BC₃²²⁺ as two crossed pairs: a lower bound from the local energy of a combination of Slater functions

An electron moves around these fixed nuclei, with positions (x, y, z) in bohr:
  1: charge 5 at (0.156, 0, 0.188)
  2: charge 6 at (0.016, 0.14, −0.148)
  3: charge 6 at (0.016, −0.14, −0.148)
  4: charge 6 at (−0.124, 0, 0.188)
E is the ground-state energy. In atomic units, without the constant repulsion between the nuclei, H = −∇²/2 + V, where V is the sum over the nuclei of −(charge)/(distance from the nucleus). Write Δ for ∇².
A variational calculation with many Gaussians gives E ≈ −77.07 (computed). The task is to prove a lower bound without a basis set.

Terms that are alike share a coefficient, and are written as sums:
  Σ is over all the nuclei
  Σ_A is over nucleus 1
  Σ_C is over nucleus 4
  Σ_K is over the pair (1, 4), 0.28 apart
  Σ_L is over the pair (2, 3), 0.28 apart
  Σ_M is over the pairs (1, 2) and (1, 3), 0.39 apart
  Σ_N is over the pairs (2, 4) and (3, 4), 0.39 apart
  Σ_T is over the triple (1, 2, 3)
  Σ_U is over the triples (1, 2, 4) and (1, 3, 4)
Inside a sum, a, b and d are the electron's distances from the first, second and third nucleus. So |∇a| = 1 and Δa = 2/a, and c = ∇a·∇b is the cosine of the angle between the directions to the two nuclei. Also r² = x² + y² + z².

For a positive function P, which may have cusps but no kink across a surface, the local energy of φ = P is
  W = Hφ/φ = V − ΔP/(2P).
For any state ψ, integration by parts gives ⟨ψ|H − W|ψ⟩ = ∫|∇ψ − ψ∇φ/φ|²/2 ≥ 0, so E ≥ inf W (Barta's inequality). If P is a linear combination of fixed functions, W ≥ a given bound is one linear constraint on the coefficients for each point, so the best bound comes from linear programs, and needs no integrals. Only a few constraints are active. Adding a multiple of f to P changes W at the rate ((V − W)f − Δf/2)/P. The sum of these rates, weighted by the active constraints' Lagrange multipliers, is the rate at which the best bound starts to change, so it gives the coefficient's sign. The exception is an f that outgrows P far away, as a negative coefficient would then make P negative. Limits are for ε → 0⁺. Where W diverges, the constraint is that its leading coefficient is not negative, and the rates are those of that coefficient. The rates use the printed coefficients. Multipliers and optimized values are only computed. The multipliers add up to 1, apart from those where W diverges, and negligible ones are left out. “Proved” means that P > 0 and W ≥ the bound were verified for all configurations by interval arithmetic on boxes, with 1/r as a coordinate far away, and with each pole bounded through its coefficient. Proved bounds are rounded down, and the gaps and their percentages come from the bounds and E as printed.

Far away, W tends to −k²/2 if P falls off as exp(−kr), so the bound can only approach E if k ≤ √(−2E) ≈ 12.4. Start with equal orbitals on all the nuclei, P = Σ(exp(−10a)). At a nucleus, W has a pole with coefficient 10/P minus the charge. For one nucleus of each kind:
  nucleus 1: P ≈ 1.101, coefficient 4.083
  nucleus 2: P ≈ 1.101, coefficient 3.083
  nucleus 4: P ≈ 1.101, coefficient 3.083
No pole is negative, and E ≥ −110 is proved, which leaves a gap of 33 to the computed E. W is lowest at (0.01, 0, 0.01), 0.21 from nuclei 2 and 3, which is constraint (1).

Each new term comes from a scan of simple ones, with exponents and constants sized from the variational calculation. Every candidate in turn is added, with all the coefficients roughly optimized, and is set aside if that fails or makes them very large. One of the rest is picked by how close its bound comes to the computed E, with a penalty for a long formula. The other candidates shown are sampled afterwards, favouring those that gain, but leaving out any that beat it or nearly tie. Pairs of the candidates shown are tried too, though some may be skipped. A pair is kept only if it looks clearly better than those tried that include the term picked and have no tiny coefficient. The search also tries dropping a term that it added earlier. These tries are reported only when they are adopted.

Round 1. About 140 candidates are tried for a term βf, including these:
  f = Σ_M(a exp(−10b)), Δf = Σ_M((2/a − 20a/b + 100a − 20c) exp(−10b)). It outgrows P far away, so β ≥ 0.
  f = Σ_N(exp(−2a − 8b)), Δf = Σ_N((−4/a − 16/b + 68 + 32c) exp(−2a − 8b)).
  f = Σ_N(exp(−5a − 5b)), Δf = Σ_N((−10/a − 10/b + 50 + 50c) exp(−5a − 5b)).
  f = exp(−15√(0.1 + r²)), Δf = (225r²/(0.1 + r²) + 15r²/((0.1 + r²)√(0.1 + r²)) − 45/√(0.1 + r²)) exp(−15√(0.1 + r²)).
  f = Σ_C(exp(−10a)), Δf = Σ_C((100 − 20/a) exp(−10a)).
  f = Σ_N((a − b) exp(−10a)), Δf = Σ_N((2/a − 2/b − 40 + 20b/a + 100a − 100b + 20c) exp(−10a)).
With all the coefficients optimized again:
  f | rate at (1) | best β | bound
  Σ_M(a exp(−10b)) | −5.2 | no gain (meaning under about 1% of what is left to gain)
  Σ_N(exp(−2a − 8b)) | 12 | 1.8 | −104
  Σ_N(exp(−5a − 5b)) | 21 | 5.0 | −95
  exp(−15√(0.1 + r²)) | 1.4 | 93 | −92
  Σ_C(exp(−10a)) | −0.24 | no gain
  Σ_N((a − b) exp(−10a)) | 8.5 | 1.3 | −100
Keep exp(−15√(0.1 + r²)), so that P = Σ(exp(−10a)) + β exp(−15√(0.1 + r²)).
With β = 90, E ≥ −91.8 is proved, which leaves a gap of 15.
At the optimum, the active constraint is:
  (1) (−0.004, 0, 0.205), 0.12 from nucleus 4: multiplier 1

Round 2. About 140 candidates are tried for a term γf, including these:
  f = Σ_L(exp(−5a − 5b)/(a + b)), Δf = Σ_L((−10/(a(a + b)) − 10/(b(a + b)) + 50(1 + c)/(a + b) − 2/(a(a + b)²) − 2/(b(a + b)²) + 20(1 + c)/(a + b)² + 4(1 + c)/(a + b)³) exp(−5a − 5b)).
  f = Σ_N(a² exp(−10b)), Δf = Σ_N((6 − 20a²/b + 100a² − 40ac) exp(−10b)). It outgrows P far away, so γ ≥ 0.
  f = Σ_C(a² exp(−10a)), Δf = Σ_C((6 − 60a + 100a²) exp(−10a)). It outgrows P far away, so γ ≥ 0.
  f = z² exp(−10√(0.1 + r²))/(0.1 + r²), Δf = (2/(0.1 + r²) − 70z²/((0.1 + r²)√(0.1 + r²)) − 14z²/(0.1 + r²)² + 100r²z²/(0.1 + r²)² + 50r²z²/((0.1 + r²)²√(0.1 + r²)) + 8r²z²/(0.1 + r²)³) exp(−10√(0.1 + r²)).
  f = z² exp(−10√(0.03 + r²))/(0.03 + r²), Δf = (2/(0.03 + r²) − 70z²/((0.03 + r²)√(0.03 + r²)) − 14z²/(0.03 + r²)² + 100r²z²/(0.03 + r²)² + 50r²z²/((0.03 + r²)²√(0.03 + r²)) + 8r²z²/(0.03 + r²)³) exp(−10√(0.03 + r²)).
  f = Σ_K((a − b) exp(−10a)), Δf = Σ_K((2/a − 2/b − 40 + 20b/a + 100a − 100b + 20c) exp(−10a)).
  f = y² exp(−10√(0.03 + r²))/(0.03 + r²), Δf = (2/(0.03 + r²) − 70y²/((0.03 + r²)√(0.03 + r²)) − 14y²/(0.03 + r²)² + 100r²y²/(0.03 + r²)² + 50r²y²/((0.03 + r²)²√(0.03 + r²)) + 8r²y²/(0.03 + r²)³) exp(−10√(0.03 + r²)).
With all the coefficients optimized again:
  f | rate at (1) | best γ | bound
  Σ_L(exp(−5a − 5b)/(a + b)) | −2.0 | no gain
  Σ_N(a² exp(−10b)) | −0.46 | no gain
  Σ_C(a² exp(−10a)) | −0.14 | no gain
  z² exp(−10√(0.1 + r²))/(0.1 + r²) | 0.44 | 16 | −86.8
  z² exp(−10√(0.03 + r²))/(0.03 + r²) | 3.1 | 2.7 | −84.7
  Σ_K((a − b) exp(−10a)) | 5.0 | 1.4 | −89.8
  y² exp(−10√(0.03 + r²))/(0.03 + r²) | −1.1 | −2.0 | −89.6
Keep z² exp(−10√(0.03 + r²))/(0.03 + r²), so that P = Σ(exp(−10a)) + β exp(−15√(0.1 + r²)) + γz² exp(−10√(0.03 + r²))/(0.03 + r²).
With γ = 2.7 and β = 75, E ≥ −84.8 is proved, which leaves a gap of 7.7.
At the optimum, the active constraints are:
  (1) (0.029, 0.128, −0.057), 0.093 from nucleus 2: multiplier 0.62
  (2) (−0.01, 0, 0.23), 0.12 from nucleus 4: multiplier 0.32
  (3) (0.02, 0.11, −0.09), 0.065 from nucleus 2: multiplier 0.06

Round 3. About 140 candidates are tried for a term δf, including these:
  f = Σ_C(a² exp(−10a)). It outgrows P far away, so δ ≥ 0.
  f = Σ_M(exp(−10a)/(0.5 + b)), Δf = Σ_M((−20/(a(0.5 + b)) + 100/(0.5 + b) − 2/(b(0.5 + b)²) + 20c/(0.5 + b)² + 2/(0.5 + b)³) exp(−10a)).
  f = Σ_K((a − b) exp(−10a)).
  f = Σ_M(exp(−10a)/(0.2 + b)), Δf = Σ_M((−20/(a(0.2 + b)) + 100/(0.2 + b) − 2/(b(0.2 + b)²) + 20c/(0.2 + b)² + 2/(0.2 + b)³) exp(−10a)).
  f = Σ_A(exp(−15a)), Δf = Σ_A((225 − 30/a) exp(−15a)).
  f = exp(−15√(0.03 + r²)), Δf = (225r²/(0.03 + r²) + 15r²/((0.03 + r²)√(0.03 + r²)) − 45/√(0.03 + r²)) exp(−15√(0.03 + r²)).
With all the coefficients optimized again:
  f | rates at (1), (2), (3) | weighted sum | best δ | bound
  Σ_C(a² exp(−10a)) | −0.094, −0.16, −0.18 | −0.12 | no gain
  Σ_M(exp(−10a)/(0.5 + b)) | −5.2, −8.2, −6.1 | −6.2 | −0.094 | −84.2
  Σ_K((a − b) exp(−10a)) | 0.22, 4.4, 0.13 | 1.6 | 1.2 | −83.9
  Σ_M(exp(−10a)/(0.2 + b)) | −5.0, −14, −6.6 | −8.0 | −0.062 | −84.3
  Σ_A(exp(−15a)) | −1.1, −4.5, −0.84 | −2.2 | −0.34 | −84.0
  exp(−15√(0.03 + r²)) | 0.15, −0.55, −0.70 | −0.13 | −1.0 | −84.6
Keep Σ_K((a − b) exp(−10a)), so that P = Σ(exp(−10a)) + β exp(−15√(0.1 + r²)) + γz² exp(−10√(0.03 + r²))/(0.03 + r²) + δ Σ_K((a − b) exp(−10a)).
With δ = 1, γ = 1.7 and β = 60, E ≥ −84.1 is proved, which leaves a gap of 7.0.
At the optimum, the active constraints are:
  (1) (0.027, 0.11, −0.071), 0.083 from nucleus 2: multiplier 0.69
  (2) (0.3, 0, −0.01), 0.24 from nucleus 1: multiplier 0.18
  (3) (0.04, 0, −0.2), 0.15 from nuclei 2 and 3: multiplier 0.13

Round 4. So far k = 10. Try other values in P = Σ(exp(−ka)) + β exp(−15√(0.1 + r²)) + γz² exp(−k√(0.03 + r²))/(0.03 + r²) + δ Σ_K((a − b) exp(−ka)), optimizing the coefficients for each:
  k = 8.9: −86.8
  k = 9.9: −84.0
  k = 10: −83.9
  k = 11: −87.5
  k = 12: −93.0
So k stays at 10.

Round 5. About 140 candidates are tried for a term ηf, including these:
  f = x² exp(−15√(0.03 + r²)), Δf = (2 + 225r²x²/(0.03 + r²) + 15r²x²/((0.03 + r²)√(0.03 + r²)) − 105x²/√(0.03 + r²)) exp(−15√(0.03 + r²)).
  f = z exp(−10√(0.03 + r²))/(0.03 + r²), Δf = (−50z/((0.03 + r²)√(0.03 + r²)) − 10z/(0.03 + r²)² + 100r²z/(0.03 + r²)² + 50r²z/((0.03 + r²)²√(0.03 + r²)) + 8r²z/(0.03 + r²)³) exp(−10√(0.03 + r²)).
  f = Σ_M(exp(−10a)/(0.5 + b)).
  f = Σ_T(exp(−3.4a − 3.4b − 3.4d)).
  f = Σ_C(exp(−15a)), Δf = Σ_C((225 − 30/a) exp(−15a)).
  f = Σ_M((a − b)² exp(−5a − 5b)), Δf = Σ_M((4(a − b)/a − 10(a − b)²/a − 4(a − b)/b − 10(a − b)²/b + 4(1 − c) + 50(1 + c)(a − b)²) exp(−5a − 5b)).
  f = Σ_U((a + b + d) exp(−3.4a − 3.4b − 3.4d)).
With all the coefficients optimized again:
  f | rates at (1), (2), (3) | weighted sum | best η | bound
  x² exp(−15√(0.03 + r²)) | −0.035, 0.12, −0.021 | −0.0053 | no gain
  z exp(−10√(0.03 + r²))/(0.03 + r²) | −14, −0.15, −6.5 | −11 | −0.14 | −83.4
  Σ_M(exp(−10a)/(0.5 + b)) | −6.2, 6.1, −3.1 | −3.6 | −0.077 | −83.7
  Σ_T(exp(−3.4a − 3.4b − 3.4d)) | 1.4, 3.8, 1.9 | 1.9 | 1.0 | −82.7
  Σ_C(exp(−15a)) | −0.96, −0.26, −0.24 | −0.74 | −0.12 | −83.8
  Σ_M((a − b)² exp(−5a − 5b)) | 0.11, −0.56, 0.018 | −0.023 | no gain
  Σ_U((a + b + d) exp(−3.4a − 3.4b − 3.4d)) | −2.1, 5.7, −0.77 | −0.52 | no gain
Keep Σ_T(exp(−3.4a − 3.4b − 3.4d)), so that P = Σ(exp(−10a)) + β exp(−15√(0.1 + r²)) + γz² exp(−10√(0.03 + r²))/(0.03 + r²) + δ Σ_K((a − b) exp(−10a)) + η Σ_T(exp(−3.4a − 3.4b − 3.4d)).
With η = 1, δ = 1.4, γ = 1.6 and β = 56, E ≥ −82.8 is proved, which leaves a gap of 5.7.

In all, P = Σ(exp(−10a)) + 56 exp(−15√(0.1 + r²)) + 1.6z² exp(−10√(0.03 + r²))/(0.03 + r²) + 1.4 Σ_K((a − b) exp(−10a)) + Σ_T(exp(−3.4a − 3.4b − 3.4d))
gives E ≥ −82.8. The gap is 7.4% of the binding energy, −E.